Moment hierarchy for the mixed-spin (1/2, 3/2) Heisenberg model on a modulated simple cubic lattice, J = (0.5, 0.3, 1)

Spins 1/2 (A, B and D sites) and 3/2 (C sites) sit on an infinite simple cubic lattice with a periodic pattern of couplings. Its 3D cell has eight sites (A1 to A3, B, C1 to C3, D), and B(1,0,0) is B shifted by (1,0,0) cells. Each cell's 24 bonds form three symmetry classes:
class 1, J₁ = 0.5: A1–B, A1–B(1,0,0), A2–B, A2–B(0,0,−1), A3–B, A3–B(0,1,0) (making a connected net)
class 2, J₂ = 0.3: A1–C2, A1–C2(0,0,1), A1–C3, A1–C3(0,−1,0), A2–C1, A2–C1(0,−1,0), A2–C2, A2–C2(−1,0,0), A3–C1, A3–C1(0,0,1), A3–C3, A3–C3(−1,0,0) (making a connected net)
class 3, J₃ = 1: C1–D, C1–D(−1,0,0), C2–D, C2–D(0,−1,0), C3–D, C3–D(0,0,1) (making a connected net)
H = Σ J Sᵢ·Sⱼ counts each bond once, with ħ = 1. Bound the ground-state energy per site, e.

Bounds and proved ranges are rounded outwards (lower ends down, upper ends up). Gaps and percentages come from the printed numbers.

Let c₁, c₂, c₃ be the means of ⟨S·S⟩ over each class. Then e = 0.375 c₁ + 0.45 c₂ + 0.75 c₃. Squares give a first bound. Their four-spin terms cancel by S×S = iS, and an unbonded pair is given its extreme S·S.
Let S be A1's spin, and L₁ the sum over B, B(1,0,0) and L₂ the sum over C2, C2(0,0,1), C3, C3(0,−1,0). For U = −5.1 S − 0.5 L₁ − 0.3 L₂ + iS×(L₁ + 0.6 L₂) and V = 2.6 + S·(L₁ + 0.6 L₂),
  0 ≤ U†·U + V² = 26.2675 + 18.5 S·L₁ + 11.58 S·L₂ + L₁² + 1.2 L₁·L₂ + 0.36 L₂².
On average S·L₁ = 2c₁, S·L₂ = 4c₂, L₁² ≤ 2, L₁·L₂ ≤ 6 and L₂² ≤ 42, so 37c₁ + 46.32 c₂ ≥ −50.5875.
Let S be D's spin, and L₃ the sum over C1, C1(1,0,0), C2, C2(0,1,0), C3, C3(0,0,−1). For U = −10S − 0.5 L₃ + iS×L₃ and V = 5 + S·L₃,
  0 ≤ U†·U + V² = 100 + 38S·L₃ + L₃².
On average S·L₃ = 6c₃ and L₃² ≤ 90, so 228c₃ ≥ −190.
Multiplying by 0.009715 and 0.003289 and adding gives e ≥ −1.11637 + R, with the remainder R = 0.01555 c₁ + 0.000002 c₂ + 0.00011 c₃ (rounded away from zero). Since c₁ ≥ −3/4, c₂ ≥ −5/4 and c₃ ≥ −5/4, R ≥ −0.01181. So e ≥ −1.1282.

Any state bounds e from above. These repeat a unit along the given cell vectors, perhaps with commuting or disjoint gates on top, so that interval arithmetic can evaluate them on the infinite lattice.
optimized unit | repeated by | e ≤
eight unentangled spins | (1,0,0) (0,1,0) (0,0,1) | −0.9937
eight spins with 24 commuting gates exp(−iθSᶻSᶻ), one a bond, in local axes | (1,0,0) (0,1,0) (0,0,1) | −1.0894
one 10-site and one 6-site cluster | (1,0,0) (0,1,1) (0,1,−1) | −1.0404
one 10-site and one 6-site cluster joined by five 3-site gates | (1,0,0) (0,1,1) (0,1,−1) | −1.0606

The matrix ⟨P†Q⟩ over any list of operators is positive semidefinite in every state. A ground state averaged over symmetries keeps its energy, so entries can be equated under translations and 48 point operations, and many vanish or coincide by spin symmetries and time reversal. Optimizing over the remaining entries, or moments, is a semidefinite program, whose dual certificate is verified in interval arithmetic. Lists are centred on A1, B, C1 and D, with 1 included, and reach is the sum of an operator's sites' distances from the centre, in bonds. For example, with A1, B, C2 as sites 0 to 2, the matrix's real part, summed over components, includes
P \ Q | S₀ | S₁ | S₂ | iS₀×S₁ | iS₀×S₂
S₀ | 3/4 | c₁ | c₂ | −c₁ | −c₂
S₁ | c₁ | 3/4 | ⟨S₁·S₂⟩ | c₁ | 0
S₂ | c₂ | ⟨S₁·S₂⟩ | 15/4 | 0 | c₂
iS₀×S₁ | −c₁ | c₁ | 0 | 3/8 − (1/2)c₁ | (1/2)⟨S₁·S₂⟩
iS₀×S₂ | −c₂ | 0 | c₂ | (1/2)⟨S₁·S₂⟩ | 15/8 − (1/2)c₂

rung | operators added (how many at each centre) | moments | e ≥ | relative gap to −1.0894 | uncertified c₁, c₂, c₃ | seconds
1 | Sᵢ to reach 1 (7+7+7+7) | 13 | −2.2938 | 111% | −0.75, −1.68, −1.68 | <0.1
2 | Sᵢ to reach 3 (63+63+63+63) | 93 | −2.2938 | 111% | −0.75, −1.68, −1.68 | 0.1
3 | Sᵢ·Sⱼ on bonds to reach 3 (36+36+36+36) | 174 | −1.3904 | 28% | −0.48, −1.01, −1.01 | 0.3
4 | Sᵢ×Sⱼ on bonds to reach 3 (36+36+36+36) | 326 | −1.1591 | 6.4% | −0.31, −0.86, −0.88 | 0.6
5 | rank-2 SᵢSⱼ on bonds to reach 3 (36+36+36+36) | 326 | −1.1591 | 6.4% | −0.31, −0.86, −0.88 | 0.7
6 | products of spins two steps apart to reach 2 (99+99+99+99) | 923 | −1.1031 | 1.3% | −0.30, −0.83, −0.82 | 2
7 | three-spin products to reach 2 (60+60+60+60) | 1091 | −1.1027 | 1.2% | −0.30, −0.83, −0.82 | 4
8 | Sᵢ to reach 4 (129+129+129+129); Sᵢ·Sⱼ on bonds to reach 5 (114+114+114+114); Sᵢ×Sⱼ on bonds to reach 5 (114+114+114+114); rank-2 SᵢSⱼ on bonds to reach 5 (114+114+114+114); three-spin products to reach 3 (180+180+180+180) | 4278 | −1.1005 | 1.0% | −0.30, −0.83, −0.82 | 68
Rank 2 is the symmetric traceless part of the tensor product, and pairs two steps apart get all three products. Three-spin products live on connected triples, as Sᵢ(Sⱼ·Sₖ) and Sᵢ·(Sⱼ×Sₖ). The levels of a six-arm star require 6c₃ ≥ −5, but rungs 1, 2, 3, 4 and 5 have −10.08, −10.08, −6.06, −5.28 and −5.28. Rung 6 has −4.92.

Starting from rung 7's −1.1027, each group of operators is either dropped or extended by one shell, and the extensions' gains were used to choose rung 8:
operators | e ≥ if dropped | next reach (how many) | moments | e ≥ if extended
Sᵢ | −1.1181 | 4 (129+129+129+129) | 1847 | −1.1019
Sᵢ·Sⱼ on bonds | −1.1042 | 5 (114+114+114+114) | 1570 | −1.1027
Sᵢ×Sⱼ on bonds | −1.1141 | 5 (114+114+114+114) | 2017 | −1.1018
rank-2 SᵢSⱼ on bonds | −1.1027 | 5 (114+114+114+114) | 2496 | −1.1027
products of spins two steps apart | −1.1126 | not run | – | –
three-spin products | −1.1031 | 3 (180+180+180+180) | 1883 | −1.1017
Dropping Sᵢ costs most, 0.0154 or 116% of that rung's gap. Adding Sᵢ·Sⱼ on bonds gained 0.9034 at first, but only 0.0015 of that is lost by dropping them now.

Rung 8 raises the −1.1282 worked out above to −1.1005, with a separate certificate that isn't printed. So −1.1005 ≤ e ≤ −1.0894, which is 0.0957 to 0.1068 below the unentangled state's −0.9937. Quantum Monte Carlo on 1728 sites at temperature 1/20 gives an uncertified −1.0965 ± 0.0002, 36% of the way from the lower bound to the upper. Minimizing and maximizing a mean under rung 7 and e ≤ −1.0894 bounds it too.
symmetry-averaged mean | rung 8, uncertified | best trial state | proved range
c₁ | −0.297 | −0.293 | −0.325 to −0.237
c₂ | −0.826 | −0.812 | −0.856 to −0.768
c₃ | −0.823 | −0.819 | −0.831 to −0.803
S·S on A1–A2 (2 steps) | 0.228 | not run | ≥ 0.183
S·S on A1–D (2 steps) | 0.226 | not run | 0.197 to 0.245
S·S on A1–C1 (3 steps) | −0.693 | not run | −0.796 to −0.567
S·S on A1–B(0,1,0) (3 steps) | −0.220 | not run | not run
S·S on A1–A2(0,1,0) (4 steps) | 0.220 | not run | not run

At other values of J₁, rung 7 and a state with commuting gates, its repeating unit and angles chosen afresh for each row, give these bounds, beside the rung's uncertified means:
J₁ | e ≥ | e ≤ | relative gap | c₁ | c₂ | c₃ | S·S on A1–A2
−0.1 | −1.0185 | −1.0045 | 1.4% | 0.24 | −0.85 | −0.82 | 0.23
0.1 | −1.0184 | −1.0053 | 1.3% | −0.25 | −0.85 | −0.82 | 0.23
0.3 | −1.0590 | −1.0461 | 1.2% | −0.28 | −0.84 | −0.82 | 0.23
0.7 | −1.1481 | −1.1339 | 1.3% | −0.31 | −0.82 | −0.83 | 0.23
0.9 | −1.1944 | −1.1791 | 1.3% | −0.31 | −0.81 | −0.83 | 0.23
1.3 | −1.2886 | −1.2710 | 1.4% | −0.32 | −0.80 | −0.83 | 0.23